Boundary terms in a cluster bound for the Kondo–Hubbard model on the honeycomb lattice at n = 3/8

Spin-½ electrons move on an infinite two-dimensional lattice with sites A and B in each cell. Each site i also has a localized spin ½, labelled i′. Each cell's bonds, with the far end's cell offset in brackets, are A–B, B–A(1,0), B–A(0,1). Each site has three bonds.

  H = −Σ_bonds t T_ij + Σ_sites [U d_i + J_K S_i·S_i′],

with T_ij = Σ_σ (c†_iσ c_jσ + h.c.), n_i = n_i↑ + n_i↓, d_i = n_i↑ n_i↓ and S_i the spin at i. Here t = 1, U = 4 and J_K = −4. There are n = 3/8 electrons per site, or 3/4 per cell, and e is the ground-state energy per site.

Take the cluster A00 B00 A01 A10, with sites numbered 1 to 4 in that order. Sites are named by position, so B10 is site B of cell (1,0). Which equalities between the means of equivalent operators raise its lower bound on e most, starting from equal weights?

Bounds are rounded outwards (lower ones down, upper ones up). Gaps and percentages come from the printed numbers.

Averaging a ground state over the lattice's symmetries keeps its energy and gives equivalent terms equal means. All sites are equivalent. So if a cluster operator h has the same total coefficient, for each type of term, as one cell of H − μ Σ n_i, then 2e − 0.75μ = ⟨h⟩, which is at least the lowest level λ of h over all sectors of particle number and Sᶻ. Each bound has its own best μ, and a cluster's means refer to a mixture of the lowest states of h with the right density. The cluster has the bonds 12 23 24. Equal weights give
  h = −(T_12 + T_23 + T_24) − 2(S_1·S_1′ + S_2·S_2′ + S_3·S_3′ + S_4·S_4′) + 2(d_1 + d_2 + d_3 + d_4) − μ[0.5(n_1 + n_2 + n_3 + n_4)],
and e ≥ −1.4155 at μ ≈ −2.40. The largest sector has 346 states. Some of the means that should agree are (uncertified)
  S_1·S_1′ 0.063, S_2·S_2′ 0.109;
  d_1 0.006, d_2 0.050;
  n_1 0.290, n_2 0.631.

Upper bounds come from trial states. Uncorrelated sites, filled at random so as to minimize just the on-site terms, have energy −0.375. A Fermi sea among frozen local spins (a net spin of 0.69 per site) gives e ≤ −1.0725. Separate strips holding 5/6 of the bonds, in matrix-product states of bond dimension 38, give e ≤ −1.0217. A gap is the distance from a lower bound to −1.0725, relative to the energy −0.375 + 1.0725 = 0.6975 gained over the uncorrelated sites.

If operators F and G are equivalent in the lattice, a multiple of F − G may be added to h, and the best one forces ⟨F⟩ = ⟨G⟩. Below, operators are averaged over the permutations generated by (3 4) and (1 3). We write X_ij = Σ_σ (c†_iσ c_jσ + h.c.) n_i,−σ and S_ij = ½ c†_i σ c_j + h.c. (σ being the Pauli matrices). For the five types of operator whose means disagree most, among simple ones on up to three orbitals, imposing just the most violated relation gives
  n_2 − n_1, with mean 0.341: e ≥ −1.3236;
  X_21 − X_12, with mean 0.120: e ≥ −1.3713;
  S_1′·S_12 − S_2′·S_12, with mean 0.047: e ≥ −1.3956;
  S_2·S_2′ − S_1·S_1′, with mean 0.046: e ≥ −1.3976;
  d_2 − d_1, with mean 0.044: e ≥ −1.3710.
Each step below makes such trials and keeps the best, reoptimizing all coefficients. An arrow is a translation, and ~ another symmetry.
step | F | G | their sites | ⟨F⟩, ⟨G⟩ before | both after | lower bound | its rise as a share of the starting gap
1 | n_2 | n_1 | B00 ~ A00 | 0.631, 0.290 | 0.375 | −1.3236 | 27%
2 | S_1′·S_12 | S_2′·S_12 | A00 B00 ~ B00 A00 | 0.134, 0.092 | 0.104 | −1.3043 | 5.6%
3 | n_2 S_1′·S_2′ | n_1 S_1′·S_2′ | B00 A00 ~ A00 B00 | −0.015, −0.034 | −0.022 | −1.3014 | 0.8%
4 | X_21 | X_12 | B00 A00 ~ A00 B00 | 0.080, 0.059 | 0.067 | −1.2983 | 0.9%
5 | n_2 S_1·S_2′ | n_1 S_1′·S_2 | B00 A00 ~ A00 B00 | −0.017, −0.023 | −0.019 | −1.2959 | 0.7%

Steps 2, 3, 4 and 5 bring in operators that h did not contain. Rounded to three decimals, the final certificate, at μ = −2.341, adds to h
  1.056(n_2 − n_1) + 0.933(S_1′·S_12 − S_2′·S_12) + 0.684(n_2 S_1′·S_2′ − n_1 S_1′·S_2′) + 0.704(X_21 − X_12) + 1.535(n_2 S_1·S_2′ − n_1 S_1′·S_2).
With 0, 1, 2, … electrons the lowest levels are about 0.00, −0.836, −0.836, −0.44, 0.33, 3.11, 6.31, 10.85, 17.36. The proved minimum gives e ≥ [−0.8362 − 2.341 × 0.75]/2 ≥ −1.2960. A separate certificate, not shown, has less rounded coefficients, and its own minimum over all particle numbers gives −1.2959.

Optimizing the weights of H's terms imposes 3 relations and gives −1.3039. Whole families (on any orbitals, primed or not) add to that:
family | more relations | lower bound | share of that gap closed
+ n_k S_i·S_j | 3 | −1.2975 | 2.8%
+ S_i·S_j | 1 | −1.3001 | 1.6%
+ S_k·S_ij | 1 | −1.3016 | 1.0%
+ X_ij | 1 | −1.3037 | 0.1%
+ d_k S_i·S_j | 3 | −1.3037 | 0.1%
+ the families on up to two orbitals together | 3 | −1.3001 | 1.6%
+ the families on up to three orbitals together | 10 | −1.2956 | 3.6%
The single families' largest mismatches at the optimized weights are n_2 S_1′·S_2′ 0.052 against n_1 S_1′·S_2′ 0.030; S_1′·S_2 0.041 against S_1·S_2′ 0.017; S_1′·S_12 0.121 against S_2′·S_12 0.111; X_12 0.0601 against X_21 0.0599; d_2 S_1′·S_2′ 0.001 against d_1 S_1′·S_2′ 0.0002.
The family n_i d_j, with one relation, gains next to nothing alone and has no row. The last row took 0.2 s from a warm start, and the five chosen relations reach 99.7% of its gain over their starting point.

The gap 0.2231 of the best bound splits among the terms of H by the difference of their uncertified means:
term | coefficient per site | mean in the bound | in the best trial state | part of the gap
S_i·S_i′ | −4 | 0.0794 | 0.0938 | −0.058
d_i | 4 | 0.0101 | 0.0000 | −0.040
T_ij | −1.5 | 0.6791 | 0.4650 | 0.321

Result: −1.2956 ≤ e ≤ −1.0725, a gap of 32%. The lower bound comes from adding the families on up to three orbitals together, by a separate certificate that is not shown.